Testing a trial state with one node for a Coulomb-plus-linear potential in two dimensions

(a) A particle in two dimensions has H = −∇² + V with V = r − 6/r (ħ²/2m = 1). E₀ < E₁ < … are its levels among radial states. Here ∇²ψ = ψ″ + ψ′/r, with weight r. The state ψ = (r − 1/8)φ with φ = e^(−6r) has as many nodes as the eigenfunction of E₁, and mean energy C. Prove or refute the claim E₁ ≤ C.
(b) As in (a), with V = 2r − 6/r.
(c) As in (a), with V = 4r − 6/r.

Bounds are rounded outwards (lower ones down, upper ones up), and C is rounded towards E₁. Gaps and percentages come from the rounded numbers as printed.

(a) The variational principle covers the trial state only if it is orthogonal to the exact lowest state. Here ψ′/φ = 7/4 − 6r. Averaging over the normalized φ², ⟨rⁿ⁺¹⟩/⟨rⁿ⟩ = (n + 2)/12, so ⟨1/r⟩ = 12, ⟨r⟩ = 1/6, ⟨r²⟩ = 1/24 and ⟨r³⟩ = 1/72. Then
  norm = ⟨r² − r/4 + 1/64⟩ = 1/24 − 1/24 + 1/64 = 1/64
  kinetic = ⟨36r² − 21r + 49/16⟩ = 3/2 − 7/2 + 49/16 = 17/16
  potential = ⟨r³ − r²/4 − 383r/64 + 3/2 − 3/(32r)⟩ = 1/72 − 1/96 − 383/384 + 3/2 − 9/8 = −713/1152
so C = (17/16 − 713/1152)/(1/64) = 511/18 > 28.38.

The Coulomb potential V₀ = −13/(2r) has levels eₙ = −169/(4(2n + 1)²). Since
  r(V − V₀ − 7/5) = r² − 7r/5 + 1/2 = (r − 7/10)² + 1/100 ≥ 0
min–max gives E₁ ≥ −169/36 + 7/5 = −593/180.

A second Ritz value is always an upper bound. Take φ = e^(−9r/4) and the orthogonal χ = (r − 4/9)φ. Matrix elements are taken as (g, Hh) = ∫(g′h′ + Vgh). Averaging over the normalized φ², ⟨rⁿ⁺¹⟩/⟨rⁿ⟩ = 2(n + 2)/9, so ⟨1/r⟩ = 9/2, ⟨r⟩ = 4/9, ⟨r²⟩ = 8/27 and ⟨r³⟩ = 64/243. Then
  (φ, Hφ) = ⟨r + 81/16 − 6/r⟩ = 4/9 + 81/16 − 27 = −3095/144
  (φ, Hχ) = ⟨r² + 665r/144 − 21/2 + 8/(3r)⟩ = 8/27 + 665/324 − 21/2 + 12 = 1247/324
  (χ, Hχ) = ⟨r³ + 601r²/144 − 1199r/81 + 28/3 − 32/(27r)⟩ = 64/243 + 601/486 − 4796/729 + 28/3 − 16/3 = −1573/1458
  ‖χ‖² = ⟨r² − 8r/9 + 16/81⟩ = 8/27 − 32/81 + 16/81 = 8/81
The Ritz values solve (E + 3095/144)(E + 1573/144) = 1555009/10368, so E₀ ≤ −389/24 − √((761/144)² + 1555009/10368) < −29.54 and E₁ ≤ −389/24 + √((761/144)² + 1555009/10368) < −2.87. That is less than C, so the claim is true here.

So −3.30 ≤ E₁ ≤ −2.87, a gap of 1.3% of the spacing E₁ − E₀ (32.9). Numerically (uncertified) E₁ ≈ −2.896. On the same scale the lower bound misses it by 1.2%, and the upper by 0.079%.

(b) Here ψ′/φ = 7/4 − 6r. Averaging over the normalized φ², ⟨rⁿ⁺¹⟩/⟨rⁿ⟩ = (n + 2)/12, so ⟨1/r⟩ = 12, ⟨r⟩ = 1/6, ⟨r²⟩ = 1/24 and ⟨r³⟩ = 1/72. Then
  norm = ⟨r² − r/4 + 1/64⟩ = 1/24 − 1/24 + 1/64 = 1/64
  kinetic = ⟨36r² − 21r + 49/16⟩ = 3/2 − 7/2 + 49/16 = 17/16
  potential = ⟨2r³ − r²/2 − 191r/32 + 3/2 − 3/(32r)⟩ = 1/36 − 1/48 − 191/192 + 3/2 − 9/8 = −353/576
so C = (17/16 − 353/576)/(1/64) = 259/9 > 28.777.

The Coulomb potential V₀ = −7/r has levels eₙ = −49/(2n + 1)². Since
  r(V − V₀ − 14/5) = 2r² − 14r/5 + 1 = 2(r − 7/10)² + 1/50 ≥ 0
min–max gives E₁ ≥ −49/9 + 14/5 = −119/45.

Take φ = e^(−7r/3) and the orthogonal χ = (r − 3/7)φ. Averaging over the normalized φ², ⟨rⁿ⁺¹⟩/⟨rⁿ⟩ = 3(n + 2)/14, so ⟨1/r⟩ = 14/3, ⟨r⟩ = 3/7, ⟨r²⟩ = 27/98 and ⟨r³⟩ = 81/343. Then
  (φ, Hφ) = ⟨2r + 49/9 − 6/r⟩ = 6/7 + 49/9 − 28 = −1367/63
  (φ, Hχ) = ⟨2r² + 289r/63 − 32/3 + 18/(7r)⟩ = 27/49 + 289/147 − 32/3 + 12 = 566/147
  (χ, Hχ) = ⟨2r³ + 235r²/63 − 2200r/147 + 64/7 − 54/(49r)⟩ = 162/343 + 705/686 − 2200/343 + 64/7 − 36/7 = −627/686
  ‖χ‖² = ⟨r² − 6r/7 + 9/49⟩ = 27/98 − 18/49 + 9/49 = 9/98
The Ritz values solve (E + 1367/63)(E + 209/21) = 640712/3969, so E₀ ≤ −997/63 − √((370/63)² + 640712/3969) < −29.822 and E₁ ≤ −997/63 + √((370/63)² + 640712/3969) < −1.828. That is less than C, so the claim is true here.

So −2.645 ≤ E₁ ≤ −1.828, a gap of 2.4% of the spacing E₁ − E₀ (33.8). Numerically (uncertified) E₁ ≈ −1.8771. On the same scale the lower bound misses it by 2.3%, and the upper by 0.15%.

(c) Here ψ′/φ = 7/4 − 6r. Averaging over the normalized φ², ⟨rⁿ⁺¹⟩/⟨rⁿ⟩ = (n + 2)/12, so ⟨1/r⟩ = 12, ⟨r⟩ = 1/6, ⟨r²⟩ = 1/24 and ⟨r³⟩ = 1/72. Then
  norm = ⟨r² − r/4 + 1/64⟩ = 1/24 − 1/24 + 1/64 = 1/64
  kinetic = ⟨36r² − 21r + 49/16⟩ = 3/2 − 7/2 + 49/16 = 17/16
  potential = ⟨4r³ − r² − 95r/16 + 3/2 − 3/(32r)⟩ = 1/18 − 1/24 − 95/96 + 3/2 − 9/8 = −173/288
so C = (17/16 − 173/288)/(1/64) = 266/9 > 29.55.

Let ξ = P exp(−∫W dr) have one node. States that vanish at ξ's node form a subspace of codimension one, on which Barta's argument works on each side, so E₁ ≥ inf U with U = Hξ/ξ = V + div W − W² + (2WP′ − ∇²P)/P and div W = W′ + W/r. W is chosen to cancel the pole, and primes mean d/dr. Take P = r − 1/5 and W = 5/2. Then
  2WP′ − ∇²P = 5 − 1/r = (5/r)(r − 1/5)
  V + div W − W² = 4r − 25/4 − 7/(2r)
  U = 4r − 25/4 + 3/(2r)
  r(U + 11/8) = 4r² − 39r/8 + 3/2 = 4(r − 39/64)² + 15/1024 ≥ 0
so E₁ ≥ −11/8 > −1.38.

Take φ = e^(−5r/2) and the orthogonal χ = (r − 2/5)φ. Averaging over the normalized φ², ⟨rⁿ⁺¹⟩/⟨rⁿ⟩ = (n + 2)/5, so ⟨1/r⟩ = 5, ⟨r⟩ = 2/5, ⟨r²⟩ = 6/25 and ⟨r³⟩ = 24/125. Then
  (φ, Hφ) = ⟨4r + 25/4 − 6/r⟩ = 8/5 + 25/4 − 30 = −443/20
  (φ, Hχ) = ⟨4r² + 93r/20 − 11 + 12/(5r)⟩ = 24/25 + 93/50 − 11 + 12 = 191/50
  (χ, Hχ) = ⟨4r³ + 61r²/20 − 384r/25 + 44/5 − 24/(25r)⟩ = 96/125 + 183/250 − 768/125 + 44/5 − 24/5 = −161/250
  ‖χ‖² = ⟨r² − 4r/5 + 4/25⟩ = 6/25 − 8/25 + 4/25 = 2/25
The Ritz values solve (E + 443/20)(E + 161/20) = 36481/200, so E₀ ≤ −151/10 − √((141/20)² + 36481/200) < −30.33 and E₁ ≤ −151/10 + √((141/20)² + 36481/200) < 0.14. That is less than C, so the claim is true here.

So −1.38 ≤ E₁ ≤ 0.14, a gap of 4.3% of the spacing E₁ − E₀ (35.3). Numerically (uncertified) E₁ ≈ 0.006. On the same scale the lower bound misses it by 3.9%, and the upper by 0.38%.